Choosing operators to bound an ionization energy: 6 electrons in 5 orbitals of fulminic acid with its N–C–H angle at 135°

Fulminic acid (CHNO, SMILES C#[N+][O-]), with its N–C–H angle set to 135°. It lies in the xy plane. Bond lengths in Å: C–N 1.15; N–O 1.18. We keep 6 electrons in 5 localized RHF/6-31G orbitals, and freeze the other 16. Filled in the mean field: 1 = πz(C–N), 2 = p(O), 3 = π(C–N). Empty: 4 = π*(C–N–O), 5 = πz*(C–N).

Let a_p and b_p remove an up and a down electron from orbital p, and E_pq = a_p†a_q + b_p†b_q. Then H = Σ h_pq E_pq + ½ Σ (pq|rs) (E_pq E_rs − δ_qr E_ps) is defined by these rounded integrals, with h_pq = h_qp and (pq|rs) = (qp|rs) = (rs|pq). Any others are set to zero. That can drop small repulsion integrals. With that and the rounding, this H is only a model of the active space. Energies are in millihartree.
h11 = −2772, h22 = −2461, h33 = −2670, h44 = −2316, h55 = −2290, h15 = 262, h23 = −237, h24 = 107, h34 = 275
(11|11) = 551, (11|22) = 333, (11|33) = 487, (11|44) = 486, (11|55) = 517, (22|22) = 650, (22|33) = 320, (22|44) = 418, (22|55) = 356, (33|33) = 524, (33|44) = 507, (33|55) = 473, (44|44) = 540, (44|55) = 484, (55|55) = 522
(12|12) = 3, (13|13) = 22, (14|14) = 16, (15|15) = 149, (23|23) = 26, (24|24) = 104, (25|25) = 7, (34|34) = 147, (35|35) = 17, (45|45) = 21
(11|15) = −67, (11|23) = 26, (11|24) = −70, (11|34) = −53, (22|15) = −73, (22|23) = 30, (22|24) = 140, (22|34) = −78, (33|15) = −24, (33|23) = 12, (33|24) = −87, (33|34) = −17, (44|15) = −56, (44|23) = 24, (44|24) = −45, (44|34) = −52, (55|15) = −27, (55|23) = 12, (55|24) = −52, (55|34) = −21
(12|13) = 2, (12|14) = −6, (12|35) = −6, (12|45) = 2, (13|14) = −4, (13|25) = −7, (13|45) = 18, (14|35) = 15, (14|45) = −3, (15|23) = −48, (15|24) = −7, (15|34) = 116, (23|34) = −60, (24|34) = −11, (25|45) = −6, (35|45) = 2

Let E₁ be the lowest energy of this finite-basis H for 6 electrons with total spin 0 (sector 1), and E₂ that for 5 electrons with total spin 1/2 (sector 2), in the same orbitals. To bound E₂ − E₁ we need both energies from both sides. ⟨H⟩ is linear in the moments γ_pq = ⟨E_pq⟩ and Γ(pq|rs) = ⟨E_pq E_rs⟩ − δ_qr γ_ps, the spin-free one- and two-electron reduced density matrices (RDMs). As H is real, we can take the state to be real, with γ_pq = γ_qp and Γ(pq|rs) = Γ(rs|pq) = Γ(qp|sr). Minimizing ⟨H⟩ over all values of the moments that meet a chosen set of necessary conditions is a semidefinite program, and gives a lower bound (the variational 2-RDM method, or bootstrap).

Our operators are the excitations E_pq, the triplet excitations M_pq = √6 b_p†a_q, the singlet pairs S_pq = b_q a_p + b_p a_q, the triplet pairs T_pq = √6 a_q a_p, the hole pairs S† and T†, and c_p = √2 a_p and c†. The square roots only clear fractions. Averaging a state over all directions of its spin leaves γ and Γ unchanged, so we always do so, for trial states too. Then γ and Γ determine the averages of our operators' products. Normal ordering gives
⟨E_pq†E_rs⟩ = δ_pr γ_qs + Γ(qp|rs)
⟨M_pq†M_rs⟩ = 3δ_pr γ_qs − Γ(qp|rs) − 2Γ(qs|rp)
⟨S_pq†S_rs⟩ = Γ(pr|qs) + Γ(ps|qr)
⟨T_pq†T_rs⟩ = Γ(pr|qs) − Γ(ps|qr)
For holes, add 2δ_pq w_rs + 2δ_rs w_pq − δ_ps w_rq − δ_rq w_ps to each Γ(pq|rs), where w = δ − γ.

The N-representability conditions that we impose are:
- Sum rules, two for the number of electrons and one for the total spin: in sector 1, Σ γ_pp = 6, Σ_r Γ(pq|rr) = 5γ_pq and Σ_r Γ(pr|rq) = −γ_pq, and in sector 2, Σ γ_pp = 5, Σ_r Γ(pq|rr) = 4γ_pq and Σ Γ(pq|qp) = −4.
- Box bounds: 0 ≤ γ_pp ≤ 2, 0 ≤ Γ(pp|qq) ≤ 4, and any other γ is within ±1 and Γ within ±2.
- ⟨A†A⟩ ≥ 0 for each single operator A above.
- The square O†O has ⟨O†O⟩ ≥ 0 for every real combination O of the operators in a chosen basis, so that their moment matrix ⟨A†B⟩ is positive semidefinite. It has a block for each type of operator, and the constant 1 counts as type E. Complete blocks give the P (S, T), Q (S†, T†) and G (E, M) conditions.

This H is small enough to diagonalize, so we do that first. To make a trial state for each sector, we take the main kets of its exact lowest state, and optimize and round their amplitudes. Each trial state, which we don't normalize, gives an upper bound. In its kets, pq creates the singlet pair a_p†b_q† + a_q†b_p†, pp creates a_p†b_p†, and a lone p creates a_p†.
ψ₁ = 200|11 22 33⟩ − 25|11 22 44⟩ − 24|22 33 55⟩ − 17|11 33 44⟩ − 11|15 22 34⟩ − 7|11 23 44⟩ + 7|22 44 55⟩ − 5|11 22 34⟩ + 5|13 22 45⟩ − 4|11 22 55⟩ + 4|15 22 33⟩ − 3|22 33 44⟩ − 2|15 23 44⟩ + 2|15 24 33⟩ + 2|23 44 55⟩ + 2|33 44 55⟩
Its energy is U₁ ≈ −9700.534, and its correlation energy, counted from its first ket, is 78. The orbitals hold 1.95, 1.98, 1.94, 0.07 and 0.05 electrons, each rounded separately.

ψ₂ = 50|11 33 2⟩ − 36|11 22 3⟩ + 9|11 33 4⟩ − 6|33 55 2⟩ − 5|11 44 2⟩ + 5|22 55 3⟩ + 4|11 24 3⟩ + 4|11 44 3⟩ − 3|11 22 4⟩ + 3|15 22 4⟩ − 3|15 34 2⟩ − 2|11 34 2⟩ + |13 22 5⟩ + |13 45 2⟩ − |15 24 3⟩ + |15 44 2⟩ − |24 55 3⟩ + |44 55 2⟩
Its energy is U₂ ≈ −9300.239, and its correlation energy, counted from the determinant of its most occupied natural orbitals, is 83. The orbitals hold 1.95, 1.30, 1.62, 0.07 and 0.05 electrons, each rounded separately. We also solve each sector with complete blocks beforehand, and use those bounds and the exact energies to decide when to stop.

Each sector's gap is its U minus its lower bound, a gain is a rise of that bound, and the window on E₂ − E₁ is the sum of the two gaps. We use one basis for both sectors. We start from 47 operators, and add 4 by a quick search in sector 1 that, after each solve, takes the candidate with the highest estimated gain per operator. That gives this basis:
Complete blocks: c, c†
Block E: 1, E11, E15, E22, E24, E32, E33, E34, E43, E44, E51, E55
Block M: M11, M15, M22, M32, M33, M34, M43, M44, M51, M55
Block S: S11, S15, S22, S33, S34, S44, S55
Block S†: S11†, S15†, S22†, S23†, S33†, S34†, S44†, S55†
Block T: T15, T34
Block T†: T15†, T34†
The bounds are then −9844.4 and −9540.0.

At each step we look for single operators or groups of up to three that would rule out either sector's minimizer, and shortlist them by cheap estimates that use the trial states. We try each candidate by solving both sectors again, and keep the one that narrows the window most per operator. Those that we show or work through are picked afterwards: the winner, the best for each sector alone, and a sample that favours the better ones. We give each with the lowest eigenvalue that its block would have at each sector's minimizer. It can gain only where that is negative. Choices are made before rounding, and ties or very near ties are broken arbitrarily. Gains, losses and computed bounds follow from the rounded gaps, so a very small gain or loss shows as zero. Moments, matrix entries, weights and other diagnostics are each rounded from unrounded values, so they can disagree in the last digits, or show as zero when small. Numbers are computed in floating point unless they are called proved. Proved bounds are rounded outwards, and their differences come from the printed numbers. By the minimizer we mean the optimal moments, taken near their analytic centre if they aren't unique.

The dual solution is a certificate: it writes ⟨H⟩ as the bound plus nonnegative terms, such as weighted squares. A term's slack is its value in ψ, so the slacks add up to the gap and show where the bound, or ψ, falls short. In a tight certificate, an operator's square can therefore have a large weight only if the operator nearly annihilates ψ. A certificate's split into squares isn't unique, so squares that we quote in different places can come from different splits.

Step 1. The gaps are 143.9 and 239.8. We try 18 candidates, and show 8.
Sector 1. Slack in each block or other part of the certificate, leaving out any that rounds to zero: box bounds 68, E 39, M 13, S 2, S† 21, T† 1.
Sector 1. Terms with most slack, taking at most one from each block: the square of E32 − 0.64 E34 − 0.46 E55 + 1.62 + … with weight 156 has 27; 12(2 − Γ(12|14)) has 24; 12(2 − Γ(25|45)) has 24.
The minimizer in sector 2 has Γ(12|14) = 2 (0.00 in ψ₂; coefficient −12 in ⟨H⟩, counting every term with this moment), γ11 = 1.89, γ22 = 1.17, γ44 = 0.28, Γ(11|11) = 1.83, Γ(22|44) = 0.17 and Γ(24|42) = 0.17. For O = S11† − 0.9 S24†,
⟨O†O⟩ = [4 − 4γ11 + 2Γ(11|11)] + 0.81[2 − γ22 − γ44 + Γ(22|44) + Γ(24|42)] − 3.6Γ(12|14) = 0.10 + 0.72 − 7.20 = −6.38, against 0.60 in ψ₂.
add | eigenvalue in sector 1 | in sector 2 | gain in sector 1 | in sector 2
E12, E45, E54 | −2.7 | −2.8 | 15.5 | 15.9
E25, E54 | −1.9 | −1.9 | 22.8 | 23.7
E42 | −0.30 | −0.42 | 21.0 | 38.5
M14, M21 | −5.6 | −4.8 | 22.8 | 20.7
M24 | −3.9 | −7.2 | 33.7 | 75.4
S23 | −0.0057 | −0.26 | 0.1 | 4.4
S24† | −5.6 | −5.3 | 77.2 | 82.7
T23 | −2.2 | −3.2 | 3.7 | 4.9
We keep S24†, which puts a singlet pair into p(O) and π*(C–N–O). The operator S24† + 1.4 S34† puts an electron into the combination of orbitals φ2 + 1.4φ3 (where φ_p is orbital p), which already holds 1.94 electrons. So its square averages to only 0.063 in ψ₂, against 0.66 for S24† alone. The new certificate in sector 2 has S24† in the square of S24† + 0.96 S22† + 0.5 S34† − 0.05 S11† + …, with weight 55, and its cross terms with S24† supply all of the coefficient −12 of Γ(12|14) in ⟨H⟩.

Step 2. The gaps are 66.7 and 157.1. We try 19 candidates, and show 10.
Sector 1. Slack by part: box bounds 20, single operators 1, E 30, M 10, S 1, S† 5.
Sector 1. Terms with most slack: the square of E32 − 0.67 E55 − 0.58 E11 + 2.19 + … with weight 145 has 21; 4.0(2 + Γ(12|45)) has 8.
Sector 2. Terms with most slack: the square of E32 − 0.77 E34 − 0.75 E15 − 1.02 + … with weight 80 has 36; 12(2 − Γ(12|41)) has 24; 12(2 − Γ(25|54)) has 24.
The minimizer in sector 2 has Γ(25|54) = 2 (0.00 in ψ₂; coefficient −12 in ⟨H⟩), γ44 = 0.15, γ55 = 0.10, Γ(22|44) = 0.10, Γ(24|42) = 0.02, Γ(24|55) = −0.02 and Γ(55|55) = 0.07. For O = M24 + M55,
⟨O†O⟩ = [3γ44 − 2Γ(22|44) − Γ(24|42)] + [3γ55 − 3Γ(55|55)] − 2[Γ(24|55) + 2Γ(25|54)] = 0.23 + 0.09 − 7.96 = −7.64, against 0.18 in ψ₂.
add | eigenvalue 1 | eigenvalue 2 | gain 1 | gain 2
E21, E45 | −2.0 | −1.7 | 8.0 | 7.5
E23 | −0.43 | −0.55 | 26.3 | 36.0
M21, M45 | −2.0 | −1.2 | 8.0 | 5.5
M23 | −1.1 | −0.69 | 7.6 | 5.0
M24 | −4.0 | −6.7 | 18.0 | 56.7
S23 | −0.0066 | −0.63 | 0.0 | 10.9
S24 | −0.13 | −0.37 | 4.7 | 8.9
S14†, S25† | −2.0 | −1.7 | 8.0 | 7.3
T23† | −4.0 | −4.0 | 16.1 | 8.1
T24† | −4.0 | −3.4 | 8.0 | 8.0
We keep M24, which moves an electron from π*(C–N–O) to p(O) and flips its spin. To see why M24 and M32 go together, note that M24|11 33 4⟩ = M32|11 22 3⟩. These kets have amplitudes 9 and −36 in ψ₂, so they cancel in M24 + 0.25 M32. Its square averages to 0.069 in ψ₂, against 0.12 for M24 alone. The new certificate in sector 2 has M24 in the square of M24 + 0.99 M34 + 0.34 M32 + 0.21 M55 + …, with weight 14, and its cross terms with M24 supply all of the coefficient −12 of Γ(25|54) in ⟨H⟩.

Step 3. The gaps are 48.7 and 100.4. We try 18 candidates, and show 6.
Sector 1. Slack by part: box bounds 12.0, single operators 0.6, E 19.3, M 10.9, S 0.6, S† 4.9, T† 0.4.
Sector 1. Terms with most slack: the square of E34 − 0.99 E32 + 0.48 E55 − 1.67 + … with weight 130 has 14; 4.0(2 + Γ(12|54)) has 8.
Sector 1. The off-diagonal moments that lower the minimizer's energy most, relative to ψ₁, are Γ(15|32) = 0.39 (0.00 in ψ₁; coefficient −96 in ⟨H⟩), Γ(13|52) = 2.00 (0.00 in ψ₁; coefficient −14 in ⟨H⟩) and Γ(22|24) = −0.07 (0.00 in ψ₁; coefficient 280 in ⟨H⟩).
Sector 2. Slack by part: box bounds 12, single operators 3, E 49, M 23, S 7, S† 6.
The minimizer in sector 2 has Γ(15|32) = 0.75 (0.03 in ψ₂; coefficient −96 in ⟨H⟩), γ33 = 1.48, γ55 = 0.10, Γ(15|51) = −0.02 and Γ(23|32) = −0.77. For O = E15 − 0.7 E23,
⟨O†O⟩ = [γ55 + Γ(15|51)] + 0.49[γ33 + Γ(23|32)] − 1.4Γ(15|32) = 0.08 + 0.35 − 1.05 = −0.62, against 0.35 in ψ₂.
add | eigenvalue 1 | eigenvalue 2 | gain 1 | gain 2
E14, E25 | −2.0 | −2.0 | 7.8 | 8.0
E23 | −0.37 | −0.57 | 17.3 | 36.5
E42 | −0.032 | −0.11 | 3.0 | 16.6
S24 | −0.039 | −0.29 | 0.2 | 9.1
T23† | −4.0 | −4.0 | 7.7 | 6.5
T24† | −4.0 | −3.4 | 8.0 | 7.9
We keep E23, which moves an electron from π(C–N) to p(O). The new certificate in sector 2 has E23 in the square of E15 + 0.57 E24 + 0.46 E22 − 0.28 E23 + …, with weight 120, and its cross terms with E23 supply −66 of the coefficient −96 of Γ(15|32) in ⟨H⟩.

Step 4. The gaps are 31.4 and 63.9. We try 16 candidates, and show 8.
The minimizer in sector 2 has Γ(14|52) = 2 (0.00 in ψ₂; coefficient 0 in ⟨H⟩) and Γ(12|54) = −1.93 (0.00 in ψ₂; coefficient 4 in ⟨H⟩). For A = T15† and B = T24†,
⟨A†A⟩ = 6 − 3γ11 − 3γ55 + Γ(11|55) − Γ(15|51) = 0.03
⟨A†B⟩ = Γ(12|54) − Γ(14|52) = −3.93, ⟨B†B⟩ = 6 − 3γ22 − 3γ44 + Γ(22|44) − Γ(24|42) = 1.85
So O = A + 0.8B has ⟨O†O⟩ = −5.1, against 1.2 in ψ₂.
add | eigenvalue 1 | eigenvalue 2 | gain 1 | gain 2
E12, E35 | −2.0 | −2.0 | 3.9 | 4.0
E42 | −0.032 | −0.10 | 3.1 | 16.7
M12, M35 | −1.9 | −1.8 | 3.8 | 3.6
M14, M25 | −1.9 | −1.7 | 7.6 | 6.5
M42 | −0.11 | −0.30 | 2.4 | 6.0
T23 | −2.0 | −2.9 | 3.6 | 3.9
T24 | −3.9 | −3.9 | 7.9 | 8.5
T24† | −4.0 | −3.3 | 8.0 | 8.0
We keep E42, which moves an electron from p(O) to π*(C–N–O).

Step 5. The gaps are 28.33 and 47.2. We try 15 candidates, and show 7.
Sector 1. Terms with most slack: 4.0(2 − Γ(14|52)) has 8; the square of M11 + 0.95 M55 + 0.87 M34 + 0.73 M33 + … with weight 53 has 6.
Sector 2. Slack by part: box bounds 12.0, single operators 1.6, E 11.2, M 15.2, S 2.7, S† 3.7, T 0.8.
Sector 2. Terms with most slack: the square of M34 − 0.67 M44 − 0.63 M22 − 0.6 M32 + … with weight 31 has 9; 4.0(2 − Γ(14|52)) has 8.
The minimizer in sector 2 has Γ(14|52) = 2 (0.00 in ψ₂; coefficient 0 in ⟨H⟩) and Γ(12|54) = −1.94 (0.00 in ψ₂; coefficient 4 in ⟨H⟩). For A = T15† and B = T24†,
⟨A†A⟩ = 6 − 3γ11 − 3γ55 + Γ(11|55) − Γ(15|51) = 0.04
⟨A†B⟩ = Γ(12|54) − Γ(14|52) = −3.94, ⟨B†B⟩ = 6 − 3γ22 − 3γ44 + Γ(22|44) − Γ(24|42) = 1.83
So O = A + 0.8B has ⟨O†O⟩ = −5.1, against 1.2 in ψ₂.
add | eigenvalue 1 | eigenvalue 2 | gain 1 | gain 2
E13, E14, E25 | −2.8 | −2.8 | 11.80 | 11.8
E14, E25 | −2.0 | −2.0 | 7.87 | 7.9
S24 | −0.029 | −0.34 | 0.15 | 2.1
T23 | −2.0 | −2.8 | 3.71 | 4.3
T24 | −3.9 | −3.9 | 7.92 | 7.9
T23† | −4.0 | −4.0 | 4.06 | 4.0
T24† | −4.0 | −3.3 | 8.02 | 8.0
We keep T24†, which puts a triplet pair into p(O) and π*(C–N–O). The operator T24† + 1.4 T34† puts an electron into the combination of orbitals φ2 + 1.4φ3, which already holds 1.94 electrons. So its square averages to only 0.20 in ψ₂, against 1.9 for T24† alone. The new certificate in sector 2 has T24† in the square of T34† + 0.73 T24† + 0.26 T15†, with weight 5.3, and its cross terms with T24† supply 2.0 of the coefficient 4 of Γ(12|54) in ⟨H⟩.

Step 6. The gaps are 20.31 and 39.2. We try 11 candidates, and show 8.
The minimizer in sector 2 has Γ(13|52) = 2 (0.00 in ψ₂; coefficient −14 in ⟨H⟩) and Γ(12|53) = −2.00 (0.00 in ψ₂; coefficient −12 in ⟨H⟩). For A = T15† and B = T23†,
⟨A†A⟩ = 6 − 3γ11 − 3γ55 + Γ(11|55) − Γ(15|51) = 0.03
⟨A†B⟩ = Γ(12|53) − Γ(13|52) = −4.00, ⟨B†B⟩ = 6 − 3γ22 − 3γ33 + Γ(22|33) − Γ(23|32) = 0.05
So O = A + B has ⟨O†O⟩ = −7.9, against 0.07 in ψ₂.
add | eigenvalue 1 | eigenvalue 2 | gain 1 | gain 2
E12, E35 | −2.0 | −2.0 | 3.97 | 4.0
E21, E53 | −1.3 | −1.0 | 3.82 | 2.1
M13, M25 | −1.9 | −1.8 | 3.78 | 3.5
T23† | −4.0 | −4.0 | 4.05 | 4.0
M23 | −0.72 | −0.65 | 3.66 | 4.4
S23 | −0.020 | −0.34 | 0.32 | 3.9
T23 | −2.0 | −2.8 | 3.70 | 4.2
T24 | 0.012 | −0.013 | 0.00 | 0.1
We keep T23†, which puts a triplet pair into p(O) and π(C–N). Since T23† puts an electron into the nearly full p(O), it nearly annihilates ψ₁, and its square averages to about 0 there. The new certificate in sector 1 has T23† in the square of T34† − 0.24 T24† + 0.16 T23† + 0.05 T15†, with weight 63, and its cross terms with T23† supply 62 of the coefficient 214 of γ24 in ⟨H⟩.

Step 7. The gaps are 16.26 and 35.2. We try 13 candidates, and show 6.
Sector 2. Slack by part: single operators 1.6, E 10.9, M 14.9, S 2.9, S† 3.6, T 0.6, T† 0.7.
The minimizer in sector 1 has Γ(12|35) = 0.37 (0.00 in ψ₁; coefficient −12 in ⟨H⟩), γ33 = 1.93, γ55 = 0.07, Γ(11|55) = 0.03, Γ(15|32) = 0.00, Γ(15|51) = 0.02, Γ(22|33) = 3.81 and Γ(23|32) = −1.90. For O = M23 + 0.9 M15,
⟨O†O⟩ = [3γ33 − 2Γ(22|33) − Γ(23|32)] + 0.81[3γ55 − 2Γ(11|55) − Γ(15|51)] − 1.8[2Γ(12|35) + Γ(15|32)] = 0.07 + 0.11 − 1.33 = −1.15, against 0.12 in ψ₁.
add | eigenvalue 1 | eigenvalue 2 | gain 1 | gain 2
M23 | −0.71 | −0.64 | 3.62 | 4.3
M25, M54 | 0 | −0.49 | 0.00 | 0.9
M42 | −0.083 | −0.14 | 1.39 | 2.7
S23 | −0.021 | −0.34 | 0.35 | 3.9
S13†, S25† | −0.36 | −0.31 | 3.43 | 3.4
S13†, S45† | −0.087 | −0.089 | 1.60 | 2.5
We keep M23, which moves an electron from π(C–N) to p(O) and flips its spin. The operator M23 + 1.4 M33 puts an electron into the combination of orbitals φ2 + 1.4φ3, which already holds 1.94 electrons. So its square averages to only 0.37 in ψ₂, against 2.0 for M23 alone. The new certificate in sector 2 has M23 in the square of M44 + 0.96 M33 + 0.64 M23 + 0.4 M15 + …, with weight 12, and its cross terms with M23 supply all of the coefficient −12 of Γ(12|35) in ⟨H⟩.

Step 8. The gaps are 12.64 and 30.9. We try 12 candidates, and show 8.
The minimizer in sector 2 has Γ(11|33) = 3.03 (3.19 in ψ₂) and Γ(14|35) = −0.17 (0.07 in ψ₂; coefficient 30 in ⟨H⟩). For A = S13† and B = S45†,
⟨A†A⟩ = 2 − γ11 − γ33 + Γ(11|33) + Γ(13|31) = 0
⟨A†B⟩ = Γ(14|35) + Γ(15|34) = −0.48, ⟨B†B⟩ = 2 − γ44 − γ55 + Γ(44|55) + Γ(45|54) = 1.85
So O = A + 0.2B has ⟨O†O⟩ = −0.12, against 0.043 in ψ₂.
add | eigenvalue 1 | eigenvalue 2 | gain 1 | gain 2
E31, E45 | −0.060 | −0.0019 | 4.06 | 0.1
S13, S45 | −0.085 | −0.12 | 1.16 | 2.8
S23 | −0.018 | −0.27 | 0.27 | 2.5
S24 | −0.014 | −0.25 | 0.01 | 2.0
S13†, S25†, S45† | −0.11 | −0.13 | 2.79 | 3.7
S13†, S45† | −0.11 | −0.12 | 2.79 | 3.0
T23 | 0.010 | −0.0034 | 0.00 | 0.1
T24 | 0.010 | −0.0069 | 0.00 | 0.1
We keep S13† and S45†.

Step 9. The gaps are 9.85 and 27.85. We try 16 candidates, and show 8.
Sector 2. Terms with most slack: the square of E15 + E34 − 0.54 E22 + 1.03 + … with weight 141 has 6; the square of M44 − 0.78 M55 − 0.73 M34 − 0.7 M11 + … with weight 18 has 5; the square of S34† + 0.78 S24† − 0.53 S33† − 0.34 S11† + … with weight 27 has 2.8.
Sector 2. Off the diagonal, the energy is lowered most by Γ(15|34) = −0.31 (−0.21 in ψ₂; coefficient 232 in ⟨H⟩), Γ(34|34) = −0.20 (−0.12 in ψ₂; coefficient 147 in ⟨H⟩), Γ(22|24) = −0.127 (−0.096 in ψ₂; coefficient 280 in ⟨H⟩) and Γ(15|15) = −0.28 (−0.24 in ψ₂; coefficient 149 in ⟨H⟩).
The minimizer in sector 2 has Γ(11|33) = 3.09 (3.19 in ψ₂) and Γ(14|35) = −0.06 (0.07 in ψ₂; coefficient 30 in ⟨H⟩). For A = S13†, B = S35† and C = S45†,
⟨A†A⟩ = 2 − γ11 − γ33 + Γ(11|33) + Γ(13|31) = 0.073
⟨A†B⟩ = −γ15 + Γ(13|35) + Γ(15|33) = −0.084, ⟨B†B⟩ = 2 − γ33 − γ55 + Γ(33|55) + Γ(35|53) = 0.32
⟨A†C⟩ = Γ(14|35) + Γ(15|34) = −0.369, ⟨B†C⟩ = −γ34 + Γ(34|55) + Γ(35|54) = 0.06, ⟨C†C⟩ = 2 − γ44 − γ55 + Γ(44|55) + Γ(45|54) = 1.88
So O = A + 0.2B + 0.2C has ⟨O†O⟩ = −0.015, against 0.055 in ψ₂.
add | eigenvalue 1 | eigenvalue 2 | gain 1 | gain 2
E13, E54 | −0.043 | −0.047 | 1.28 | 2.22
E25, E35 | 0 | −0.074 | 0.00 | 0.39
S23 | −0.014 | −0.19 | 0.22 | 2.05
S24 | −0.048 | −0.29 | 0.14 | 1.50
S12† | −0.0068 | −0.028 | 0.01 | 0.14
S35† | −0.00051 | −0.015 | 0.00 | 0.46
T24 | 0.011 | −0.0021 | 0.00 | 0.01
T14†, T35† | −0.093 | 0 | 1.83 | 0.00
We keep S23, which takes a singlet pair from p(O) and π(C–N). Note that S23|11 33 2⟩ = −0.5 S22|11 22 3⟩. These kets have amplitudes 50 and −36 in ψ₂, so they cancel in S23 − 0.69 S22. Its square averages to 0.32 in ψ₂, against 1.0 for S23 alone. The new certificate in sector 2 has S23 in the square of S44 − 0.64 S23 + 0.57 S22 + 0.14 S15 + …, with weight 13, and its cross terms with S23 supply −2.3 of the coefficient −12 of Γ(12|53) in ⟨H⟩.

Step 10. The gaps are 9.63 and 25.80. We try 15 candidates, and show 9.
Sector 2. Slack by part: single operators 1.1, E 8.0, M 9.4, S 1.5, S† 5.6, T† 0.2.
The minimizer in sector 2 has Γ(25|45) = 0.17 (0.00 in ψ₂; coefficient −12 in ⟨H⟩), γ44 = 0.08, γ55 = 0.08, Γ(22|55) = 0.08, Γ(25|52) = −0.08, Γ(44|55) = 0.08 and Γ(45|54) = −0.04. For O = M25 + M54,
⟨O†O⟩ = [3γ55 − 2Γ(22|55) − Γ(25|52)] + [3γ44 − 2Γ(44|55) − Γ(45|54)] − 6Γ(25|45) = 0.16 + 0.12 − 1.02 = −0.74, against 0.23 in ψ₂.
add | eigenvalue 1 | eigenvalue 2 | gain 1 | gain 2
E13, E54 | −0.044 | −0.042 | 1.42 | 2.09
E25, E54 | −0.0055 | −0.15 | 0.01 | 0.54
E31, E45 | −0.050 | 0 | 1.88 | 0.00
M25, M54 | −0.050 | −0.37 | 0.05 | 0.36
M42 | −0.035 | −0.14 | 0.31 | 1.17
S24 | −0.042 | −0.31 | 0.14 | 1.59
S12† | −0.00019 | −0.028 | 0.00 | 0.14
S25† | −0.00010 | −0.021 | 0.01 | 0.72
S35† | −0.000034 | −0.015 | 0.00 | 0.47
We keep E13 and E54. Since E54 takes an electron from the nearly empty π*(C–N–O), it nearly annihilates ψ₂, and its square averages to only 0.068 there. The new certificate in sector 2 has E54 in the square of E54 + 0.89 E13, with weight 53.

Step 11. The gaps are 8.21 and 23.71. We try 22 candidates, and show 5.
Sector 1. Terms with most slack: the square of E15 + 0.93 E34 − 0.29 E32 − 0.58 + … with weight 198 has 1.7; the square of S34† + 0.85 S15† − 0.53 S24† − 0.46 S23† + … with weight 17 has 0.8; the square of T15† − 0.89 T34† − 0.47 T24† − 0.17 T23† with weight 36 has 0.7.
The minimizer in sector 2 has Γ(25|45) = 0.18 (0.00 in ψ₂; coefficient −12 in ⟨H⟩), Γ(22|44) = 0.03, Γ(24|42) = 0.01 and Γ(55|55) = 0.05. For O = S24 − 0.9 S55,
⟨O†O⟩ = [Γ(22|44) + Γ(24|42)] + 1.62Γ(55|55) − 3.6Γ(25|45) = 0.04 + 0.08 − 0.65 = −0.53, against 0.091 in ψ₂.
add | eigenvalue 1 | eigenvalue 2 | gain 1 | gain 2
E12, E14, E35 | −0.030 | −0.031 | 1.19 | 0.74
E14 | −0.0044 | −0.0048 | 0.02 | 0.13
E14, E35 | −0.021 | −0.025 | 1.03 | 0.60
S24 | −0.054 | −0.34 | 0.25 | 1.68
S12†, S25† | −0.0017 | −0.068 | 0.03 | 0.66
We keep S24, which takes a singlet pair from p(O) and π*(C–N–O). Note that S24|11 24 3⟩ = S22|11 22 3⟩ and S24|11 34 2⟩ = −0.5 S22|11 22 3⟩. In ψ₂, |11 24 3⟩, |11 34 2⟩ and |11 22 3⟩ have amplitudes 4, −2 and −36, so they cancel in S24 + 0.14 S22. Its square averages to 0.012 in ψ₂, against 0.040 for S24 alone. The new certificate in sector 2 has S24 in the square of S24 − 0.53 S34 + 0.23 S22 − 0.07 S55 + …, with weight 40, and its cross terms with S24 supply −11 of the coefficient −12 of Γ(25|45) in ⟨H⟩.

Step 12. The gaps are 7.96 and 22.03. We try 24 candidates, and show 10.
Sector 1. Slack by part: single operators 0.6, E 3.7, M 1.0, S 0.4, S† 1.6, T† 0.7.
The minimizer in sector 2 has Γ(13|45) = −0.077 (−0.03 in ψ₂; coefficient 36 in ⟨H⟩), γ33 = 1.623, γ34 = −0.10, γ44 = 0.080, Γ(13|31) = −1.538, Γ(13|35) = −0.13, Γ(35|53) = −0.08, Γ(35|54) = 0.00 and Γ(45|54) = −0.010. For O = E54 + 0.9 E13 + 0.1 E53,
⟨O†O⟩ = [γ44 + Γ(45|54)] + 0.81[γ33 + Γ(13|31)] + 0.01[γ33 + Γ(35|53)] + 1.8Γ(13|45) + 0.2[γ34 + Γ(35|54)] + 0.18Γ(13|35) = 0.070 + 0.069 + 0.015 − 0.139 − 0.020 − 0.023 = −0.028, against 0.041 in ψ₂.
add | eigenvalue 1 | eigenvalue 2 | gain 1 | gain 2
E12, E14, E35 | −0.031 | −0.027 | 1.10 | 0.81
E14 | −0.0068 | −0.010 | 0.06 | 0.28
E14, E35 | −0.023 | −0.024 | 0.96 | 0.73
E21 | −0.00034 | −0.000018 | 0.01 | 0.00
E25 | −0.000081 | −0.0047 | 0.00 | 0.00
E53 | −0.0028 | −0.015 | 0.19 | 0.92
S12† | −0.0010 | −0.021 | 0.00 | 0.02
S14† | −0.013 | 0 | 0.12 | 0.00
T24 | 0.013 | −0.0076 | 0.00 | 0.01
T14†, T35† | −0.016 | 0 | 0.37 | 0.00
We keep E53, which moves an electron from π(C–N) to πz*(C–N). The new certificate in sector 2 has E53 in the square of E54 + 0.94 E13 + 0.08 E53, with weight 53.

Step 13. The gaps are 7.77 and 21.11. We try 24 candidates, and show 8.
The minimizer in sector 1 has Γ(14|53) = −0.020 (−0.002 in ψ₁; coefficient 30 in ⟨H⟩), Γ(35|53) = −0.064 (−0.046 in ψ₁; coefficient 17 in ⟨H⟩), Γ(14|41) = −0.081 (−0.066 in ψ₁; coefficient 16 in ⟨H⟩), γ44 = 0.082 and γ55 = 0.064. For O = E14 + E35,
⟨O†O⟩ = [γ44 + Γ(14|41)] + [γ55 + Γ(35|53)] + 2Γ(14|53) = 0.001 + 0.000 − 0.040 = −0.039, against 0.0067 in ψ₁.
add | eigenvalue 1 | eigenvalue 2 | gain 1 | gain 2
E14 | −0.0045 | −0.010 | 0.02 | 0.32
E14, E25, E35 | −0.025 | −0.044 | 1.48 | 1.42
E14, E35 | −0.022 | −0.028 | 1.21 | 1.14
E25 | −0.000050 | −0.0046 | 0.00 | 0.01
E25, E31 | −0.00035 | −0.028 | 0.02 | 0.19
E35 | −0.0057 | −0.019 | 0.28 | 0.66
S14† | −0.011 | −0.000030 | 0.07 | 0.00
S25† | −0.000022 | −0.014 | 0.00 | 0.19
We keep E14 and E35.

Step 14. The gaps are 6.56 and 19.97. We try 22 candidates, and show 9.
The minimizer in sector 2 has Γ(15|34) = −0.29 (−0.21 in ψ₂; coefficient 232 in ⟨H⟩) and Γ(25|52) = −0.07 (−0.03 in ψ₂; coefficient 7 in ⟨H⟩). For A = S45, B = S25 and C = S13,
⟨A†A⟩ = Γ(44|55) + Γ(45|54) = 0.040
⟨A†B⟩ = Γ(24|55) + Γ(25|54) = 0.008, ⟨B†B⟩ = Γ(22|55) + Γ(25|52) = 0
⟨A†C⟩ = Γ(14|35) + Γ(15|34) = −0.28, ⟨B†C⟩ = Γ(12|35) + Γ(15|32) = 0.09, ⟨C†C⟩ = Γ(11|33) + Γ(13|31) = 1.58
So O = A − 0.9B + 0.2C has ⟨O†O⟩ = −0.056, against 0.045 in ψ₂.
add | eigenvalue 1 | eigenvalue 2 | gain 1 | gain 2
E21 | −0.0032 | −0.0012 | 0.11 | 0.04
E25 | −0.012 | −0.037 | 0.27 | 0.28
E31, E45 | −0.022 | −0.0053 | 1.04 | 0.24
E52 | −0.000035 | −0.026 | 0.00 | 0.74
M42 | −0.022 | −0.048 | 0.23 | 0.47
S13, S25, S45 | 0 | −0.030 | 0.00 | 0.18
S12† | −0.0018 | −0.013 | 0.01 | 0.02
S35† | −0.000044 | −0.0056 | 0.00 | 0.08
T24 | 0.012 | −0.00075 | 0.00 | 0.00
We keep E52, which moves an electron from p(O) to πz*(C–N).

With 17 operators added, the gaps are 6.56 and 19.23. We stop here to keep the program small. Complete blocks would leave 4.22 and 16.70. This is what each of the earlier choices is now worth:
operators | loss in sector 1 if removed | in sector 2
S24† | 3.74 | 1.63
M24 | 8.24 | 33.3
E23 | 14.19 | 23.0
E42 | 3.64 | 4.22
T24† | 8.22 | 7.99
T23† | 4.02 | 3.96
M23 | 5.02 | 4.76
S13†, S45† | 0.54 | 1.00
S23 | 0.25 | 1.91
E13, E54 | 2.93 | 4.64
S24 | 0.25 | 2.02
E53 | 0.44 | 1.30
E14, E35 | 1.21 | 1.30

The sum-of-squares certificate for the conditions that we chose, rounded to rational numbers and verified in exact arithmetic, proves E₁ ≥ −9707.09. These are some of its main squares:
weight | operator | slack
277 | E15 + 0.42 E34 + 0.2 E43 − 0.24 + … | 1.2
215 | E34 + 0.17 E24 + 0.15 E33 − 0.43 + … | 0.8
181 | S22† + 0.39 S24† + 0.11 S44† + 0.07 S33† + … | 0.1
58 | M55 + 0.93 M11 + 0.9 M33 + 0.87 M44 + … | 0.2

The sum-of-squares certificate for the conditions that we chose, rounded to rational numbers and verified in exact arithmetic, proves E₂ ≥ −9319.47. These are some of its main squares:
weight | operator | slack
262 | E15 + 0.43 E34 + 0.23 E43 + 0.39 + … | 3.5
77 | E33 + 0.94 E44 − 0.44 E24 − 2.25 + … | 0.4
36 | M34 − 0.62 M44 − 0.47 M22 + 0.4 M24 + … | 3.4
15 | S23 − 0.78 S44 − 0.78 S22 − 0.47 S33 + … | 0.4

With the trial states, we have proved −9707.09 ≤ E₁ ≤ −9700.53 and −9319.47 ≤ E₂ ≤ −9300.23, and so 381.06 ≤ E₂ − E₁ ≤ 406.86. In particular, sector 1 is the lower. This holds for this rounded H, and is not a bound for the real molecule. Our earlier diagonalization gave E₂ − E₁ ≈ 398.10.